Self-gravitating matter in 3D: 23 fermions with 6, 6, 6 and 5 in four internal states

In the 3D continuum, with ħ = G = m = 1, 23 fermions with 6, 6, 6 and 5 in four internal states have H = Σ pᵢ²/2 − Σ 1/rᵢⱼ, with 253 pairs. Bound the lowest energy E at zero total momentum.

Final and intermediate bounds are rounded outwards (lower ones down, upper ones up). Gaps come from the printed bounds.

1. Pairs. Since Σ pᵢ² = Σ (pᵢ − pⱼ)²/23, H is 2/23 of a sum over pairs of −∇² − 23/(2r), whose lowest even and odd levels are −529/16 and −529/64. Ignoring the Pauli principle, E ≥ −22·(529/16) = −5819/8 ≥ −727.4.
The swaps of internal states sum to at least the total content (column − row) of the Young diagram with rows 6, 6, 6, 5, which is 15 + 9 + 3 − 5 = 22. So on average at least 275/2 pairs are odd in space, and E ≥ −(2/23)((231/2)(529/16) + (275/2)(529/64)) = −27577/64 ≥ −430.9.

2. Each particle as a nucleus. Following Lévy-Leblond, H = Σᵢ Σⱼ (pⱼ²/44 − 1/(2rᵢⱼ)) over j ≠ i. For each i the other 22 are independent fermions with levels −11/(4n²), where n = 1, 2, 3, … has 1, 4, 9, … orbitals.
For 18 choices of i they fill the shells as 4, 16, 2, and Σ 1/n² = 4 + 16/4 + 2/9 = 74/9.
For five choices of i they fill the shells as 4, 15, 3, and Σ 1/n² = 4 + 15/4 + 3/9 = 97/12.
So E ≥ −(11/4)·(18·(74/9) + 5·(97/12)) = −24871/48 ≥ −518.2.

3. A determinant. Fill the unit oscillator's orbitals, labelled by Cartesian quanta: (0,0,0) (1,0,0) (0,1,0) (0,0,1) (2,0,0) (1,1,0) for three internal states; (0,0,0) (1,0,0) (0,1,0) (0,0,1) (2,0,0) for one internal state. The pair distribution follows from the form factors ⟨a|e^(ik·r)|b⟩, quoted without e^(−x/2), where x = k²/2. Each mode contributes the Laguerre polynomial Lₙ(y) on the diagonal, and the squared modulus (m!/n!)y^(n−m)[Lₘ^(n−m)(y)]² between m < n quanta, with y half the square of that component of k.
Averaged over directions, the square of the diagonal form factors' sum is 529 − 1196x/3 + 334x²/3 − 484x³/35 + 227x⁴/315.
Exchange removes the sum of all squared moduli, 6 + 29x²/15 − 19x³/105 + 67x⁴/1260 (each of three internal states) and 5 + 1.4x² − 3x³/35 + x⁴/36 (one internal state).
Halving the rest, Σ⟨e^(ik·rᵢⱼ)⟩ = (253 − 598x/3 + 781x²/15 − 6.6x³ + 4x⁴/15)e^(−x). By Fourier transformation, xʲe^(−x) adds to ⟨rˢ⟩ the Gaussian's value times (−s/2)(1 − s/2)…(j − 1 − s/2).
In Σ⟨1/rᵢⱼ⟩ the powers of x count as 1, 1/2, 3/4, 15/8, … times √(2/π), which gives (253 − 299/3 + 39.05 − 99/8 + 7/4)·√(2/π) ≥ 145.02.
No particle can lose a quantum, so the centre of mass is in its ground state, and the relative motion has the oscillator energy 26 + 33 = 59, half of it kinetic.
The best dilation gives E ≤ −145.02²/118 ≤ −178.2. Jensen's inequality with Σ⟨rᵢⱼ²⟩ = 1357 would have given only −253³/(1357·118) ≤ −101.1.

Result: −430.9 ≤ E ≤ −178.2. Relative to the trial state's total binding, 178.2, the gaps are 308% (pairs), 142% (even and odd pairs) and 191% (Lévy-Leblond). As bosons in one Gaussian, the 23 would reach −(253·√(2/π))²/66 ≤ −617.4, so the Pauli principle costs at least 186.5.

Second case. With ħ = G = m = 1, 23 fermions with 4, 4, 4, 4, 4 and 3 in six internal states have H = Σ pᵢ²/2 − Σ 1/rᵢⱼ, with 253 pairs.

1. Pairs. Since Σ pᵢ² = Σ (pᵢ − pⱼ)²/23, H is 2/23 of a sum over pairs of −∇² − 23/(2r), whose lowest even and odd levels are −529/16 and −529/64. Ignoring the Pauli principle, E ≥ −22·(529/16) = −5819/8 ≥ −727.4.
The swaps of internal states sum to at least the total content (column − row) of the Young diagram with rows 4, 4, 4, 4, 4, 3, which is 6 + 2 − 2 − 6 − 10 − 12 = −22. So on average at least 231/2 pairs are odd in space, and E ≥ −(2/23)((275/2)(529/16) + (231/2)(529/64)) = −30613/64 ≥ −478.4.

2. Each particle as a nucleus. Following Lévy-Leblond, H = Σᵢ Σⱼ (pⱼ²/44 − 1/(2rᵢⱼ)) over j ≠ i. For each i the other 22 are independent fermions with levels −11/(4n²), where n = 1, 2, 3, … has 1, 4, 9, … orbitals.
For 23 choices of i they fill the shells as 6, 16, and Σ 1/n² = 6 + 16/4 = 10.
So E ≥ −(11/4)·(23·10) = −632.5.

3. A determinant. Fill the unit oscillator's orbitals, labelled by Cartesian quanta: (0,0,0) (1,0,0) (0,1,0) (0,0,1) for five internal states; (0,0,0) (1,0,0) (0,1,0) for one internal state. The squared form factors between different orbitals average to x/3 for (0,0,0)(1,0,0), (0,0,0)(0,1,0), (0,0,0)(0,0,1); x²/15 for (1,0,0)(0,1,0), (1,0,0)(0,0,1), (0,1,0)(0,0,1).
Averaged over directions, the square of the diagonal form factors' sum is 529 − 782x/3 + 32.2x².
Exchange removes the sum of all squared moduli, 4 + x² (each of five internal states) and 3 + 8x²/15 (one internal state).
Halving the rest, Σ⟨e^(ik·rᵢⱼ)⟩ = (253 − 391x/3 + 40x²/3)e^(−x).
In Σ⟨1/rᵢⱼ⟩ the powers of x count as 1, 1/2, 3/4 times √(2/π), which gives (253 − 391/6 + 10)·√(2/π) ≥ 157.84.
No particle can lose a quantum, so the centre of mass is in its ground state, and the relative motion has the oscillator energy 17 + 33 = 50, half of it kinetic.
The best dilation gives E ≤ −157.84²/100 ≤ −249.1. Jensen's inequality with Σ⟨rᵢⱼ²⟩ = 1150 would have given only −253³/(1150·100) ≤ −140.8.

Result: −478.4 ≤ E ≤ −249.1. Relative to the trial state's total binding, 249.1, the gaps are 192% (pairs), 92.1% (even and odd pairs) and 154% (Lévy-Leblond). As bosons in one Gaussian, the 23 would reach −(253·√(2/π))²/66 ≤ −617.4, so the Pauli principle costs at least 139.